A bulk donor with uniaxial chiral spin–orbit coupling, in a Zeeman field

In effective atomic units, H = ½p² + 1.5(σ_xp_x + σ_yp_y) + σ_zp_z − 0.2σ_z − 1/r, with Pauli matrices σ. Enclose E, the lowest level with J_z = L_z + σ_z/2 = 3/2, in the 3D continuum.

Bounds, including intermediate ones, are rounded outwards (lower ones down, upper ones up), and each ε up to which W ≥ 0 is proved is rounded down. Gaps and percentages come from the printed numbers.

Without the attraction, H₀ has the lowest band ½p² − √((1.5p_x)² + (1.5p_y)² + (p_z − 0.2)²). At its minimum the spin makes an angle with the field whose cosine is 0.16, and the energy is E₀ = −1.5²/2 − 0.2²/2.5 = −1.141.

Absorbing the coupling into a matrix gauge field costs at most (1 + 2.25 + 2.25)/2, so the diamagnetic inequality gives E ≥ −0.5 − 2.75 − 0.2 = −3.45. Giving 0.125p² to the attraction puts its lowest level in this sector, n = 2, at −0.125/0.25. Then the band of H₀ − 0.125p² starts at −1.5²/1.5 − 0.75·0.2²/2.5 = −1.512. Together, E ≥ −2.0120. From above, the trial function r e^(−λr) with nℓ, m, spin = 2p, 1, ↑ has ⟨H⟩ = 0.5λ² − 0.5λ − 0.2, and λ = 0.5 gives E ≤ −0.325.

To prove E ≥ ε, show that H − ε has no negative eigenvalue. For a share t of the kinetic energy, write H − ε = [t(p² + λ²)/2 − 1/r] + W. The bracket is diagonal in the Sturmians, which are Coulomb functions with the common exponent λ and ⟨1/r⟩ = 1, here times i^ℓ. Its entries are tλn − 1, with n = radial nodes + ℓ + 1, so only the first few are negative. If W ≥ 0, then W ≥ WP(PWP)⁻¹PW for any projector P (Aronszajn), and with P on a few Sturmians that leaves a finite matrix. For one function φ, with w = ⟨s, Wφ⟩ on each Sturmian s, the determinant changes sign, so that one negative eigenvalue is lifted, if ⟨φ, Wφ⟩ + Σw²/(tλn − 1) < 0. Sturmians left out of a table have w = 0.

Take t = 0.21, λ = 2 and ε = −1.86. Then the band of H₀ − 0.105p² starts at −1.5²/1.58 − 0.79·0.2²/2.5 ≥ −1.43670. That is at least ε + tλ²/2 = −1.44, so W ≥ 0. For the single Sturmian φ with nℓ, m, spin = 2p, 1, ↑,
  Wφ = [3.16/r − 0.14 + 1.5(σ_xp_x + σ_yp_y) + σ_zp_z − 0.2σ_z]φ.
The table has each operator's element between s and φ at λ = 1. By scaling, w is their sum with the weights −0.14/2 = −0.07, 1.5, 1 and −0.2/2 = −0.1, plus 3.16 for s = φ.
s (nℓ, m, spin) | overlap | σ_xp_x + σ_yp_y | σ_zp_z | σ_z | w | tλn − 1 | w²/(tλn − 1)
2p, 1, ↑ | 2 | 0 | 0 | 2 | 2.820 | −0.16 | −49.70
3p, 1, ↑ | −1 | 0 | 0 | −1 | 0.1700 | 0.26 | 0.1112
3d, 2, ↓ | 0 | −2 | 0 | 0 | −3.000 | 0.26 | 34.62
3d, 1, ↑ | 0 | 0 | 1 | 0 | 1.000 | 0.26 | 3.846
The last column and ⟨φ, Wφ⟩ = 2.820 add up to −8.3 < 0. That lifts the bracket's only negative entry, so E ≥ −1.86.

Now P takes all Sturmians with n ≤ N. The upper bound is Rayleigh–Ritz's in the same shells, with its own λ, and both are checked in interval arithmetic.
N | functions | λ | t | lower | upper | gap/binding | seconds, given λ
2 | 1 | 1.9 | 0.22 | −1.86 | −0.3 | 3.1 | 0.009
3 | 4 | 1.9 | 0.19 | −1.75 | −1.50 | 0.50 | 0.009
4 | 9 | 1.9 | 0.173 | −1.687 | −1.569 | 0.24 | 0.01
6 | 25 | 1.9 | 0.16 | −1.6476 | −1.6315 | 0.032 | 0.01
8 | 49 | 1.9 | 0.159 | −1.64095 | −1.6390 | 0.0039 | 0.02
11 | 100 | 1.9 | 0.159 | −1.640143 | −1.640080 | 1.3e-4 | 0.03
15 | 196 | 1.9 | 0.159 | −1.64011522 | −1.64011457 | 1.3e-6 | 0.07
21 | 400 | 1.9 | 0.15 | −1.64011494232 | −1.64011494163 | 1.4e-9 | 0.2
The binding energy obeys 0.49911494163 ≤ E₀ − E ≤ 0.49911494232, and relative gaps use its lower end. The earlier lower bounds fall short of the best upper one by 363% (diamagnetic inequality), 75% (shared kinetic energy) and 44% (one-function projection).

Perturbation theory from −1/8 adds −0.2 at first order, and −5 (ℓ = 2) at second order. Its total, −5.33, is below the best lower bound by 739% of the binding energy.

Keeping only the lowest angular momenta, at N = 11 and the same λ, with t searched afresh:
max ℓ | its weight in ψ at N = 21 (uncertified) | lower | upper
1 | 0.5071 | −1.86 | −0.3
2 | 0.4096 | −1.702 | −1.595
3 | 0.0487 | −1.667 | −1.611
4 | 0.0288 | −1.6456 | −1.6366
5 | 0.0034 | −1.6418 | −1.6379

At N = 11 and λ = 1.9, a small t leaves more Sturmians with tλn < 1, and a large t makes W ≥ 0 fail sooner:
t | 1/(tλ) | W ≥ 0 is proved up to ε = | lower
0.02 | 26.3 | −1.1998 | none found
0.04 | 13.2 | −1.2595 | none found
0.09 | 5.85 | −1.4133 | −1.64030
0.159 | 3.31 | −1.6382 | −1.640143
0.31 | 1.70 | −2.2011 | −2.202

The best Ritz function's moments (uncertified), with the first trial's in brackets, are ⟨1/r⟩ ≈ 0.686 (0.250), ⟨r⟩ ≈ 1.74 (5.00), ⟨σ_xp_x + σ_yp_y⟩ ≈ −1.59 (0), ⟨σ_zp_z⟩ ≈ −0.134 (0) and ⟨σ_z⟩ ≈ 0.204 (1.00).

Other levels, bounded the same way:
sector | level | lower | upper | level − E ≥ | ≤
J_z = 1/2 | 1 | −2.12900 | −2.12899 | −0.48889 | −0.48887
J_z = −1/2 | 1 | −2.03833 | −2.03832 | −0.39822 | −0.39820
J_z = −3/2 | 1 | −1.61277 | −1.61276 | 0.02734 | 0.02736

Varying a factor on the coupling:
factor | E₀ | binding at least | at most
0.3 | −0.245 | 0.20324 | 0.20327
0.7 | −0.5839 | 0.40321 | 0.40323
1 | −1.141 | 0.49911 | 0.49912
1.4 | −2.213 | 0.60767 | 0.60768